Barta's bound for the XXZ model on a triangulated polyhedron with 10 vertices

For 10 spins 1/2, H = Σ (−SᵢˣSⱼˣ − SᵢʸSⱼʸ + SᵢᶻSⱼᶻ) over 24 bonds: the path 1–2–…–10, 1–4, 1–5, 2–4, 2–5, 2–7, 2–8, 3–8, 4–8, 4–10, 5–7, 5–10, 6–10, 7–9, 7–10, 8–10. Bound the lowest energy E with total Sᶻ = 0, and the step from E to the lowest energy with Sᶻ = 1.

Bounds are rounded outwards (lower ones down, upper ones up) unless marked “about”. Errors and the step's range come from the printed bounds.

Every exchange element is −1/2, though the graph has odd loops, so E ≥ min Hψ/ψ for any ψ > 0 on the 252 configurations with 5 spins down. If a counts antiparallel bonds, ψ = 1 has Hψ/ψ = 6 − a. As a is at most 16 and averages 24×2×5×5/(10×9) = 40/3, −10 ≤ E ≤ −7.333.

Take ψ = tᵃ with t = 1.18. Exchanging an antiparallel bond's spins adds −½t^(the change in a) to the diagonal energy. The worst configuration at each a:
a | configurations | down spins of the worst | Hψ/ψ
16 | 16 | {2,4,5,6,9} | −2 − ½(4 + 6t⁻¹ + 2t⁻² + 4t⁻³) ≥ −8.478
15 | 48 | {1,3,6,7,8} | −1.5 − ½(3t + 4 + 5t⁻¹ + 2t⁻² + t⁻³) ≥ −8.412
14 | 68 | {1,2,6,7,8} | −1 − ½(2t² + 4t + 4 + 4t⁻¹) ≥ −8.448
13 | 48 | {1,2,3,6,7} | −0.5 − ½(t³ + 3t² + 4t + 2 + 2t⁻¹ + t⁻²) ≥ −7.977
12 | 36 | {2,3,5,6,7} | −½(2t³ + 6t² + 4t) ≥ −8.181
11 | 24 | {1,2,3,5,6} | 0.5 − ½(2t⁴ + 2t³ + 2t² + 2t + 2 + t⁻¹) ≥ −7.078
10 | 8 | {1,2,5,6,7} | 1 − ½(4t⁴ + 4t³ + 2t²) ≥ −7.557
8 | 4 | {1…5} | 2 − ½(2t⁶ + 4t⁴ + 2t³) ≥ −6.221
So E ≥ −8.478. Raising t worsens the row a = 14, and lowering it a = 16. Numerically, those values of a hold 28% and 16% of the true state's weight.

For comparison, H is half the sum of the stars of 3 and 6 bonds around every site, with the minima −(3 + 2)/4 and −(6 + 2)/4, so E ≥ ½(−4×1.25 − 6×2) = −8.5.

The eigenvector certifies −7.86533 ≤ E ≤ −7.86532. Barta's and Rayleigh's bounds, each optimized, with parameters counted after symmetry and errors relative to that upper end:
  tᵃ (1 parameter): −8.457 (7.5%) and −7.836 (0.37%)
  a factor per bond (5 parameters): −8.091 (2.9%) and −7.8600 (0.068%)
  + pairs at distance 2 (9 parameters): −7.984 (1.5%) and −7.8640 (0.017%)
  + all pairs (9 parameters): −7.984 (1.5%) and −7.8640 (0.017%)
Rayleigh's best t is about 1.233, and at its unrounded value Barta's bound is about −8.9.

With 4 spins down, such functions give [−7.596, −7.4439]. So by them alone the step lies between −7.596 + 7.864 = 0.268 and −7.4439 + 7.984 = 0.5401. That sector's eigenvector certifies [−7.44629, −7.44628], and the two eigenvectors narrow the difference to [0.41903, 0.41905].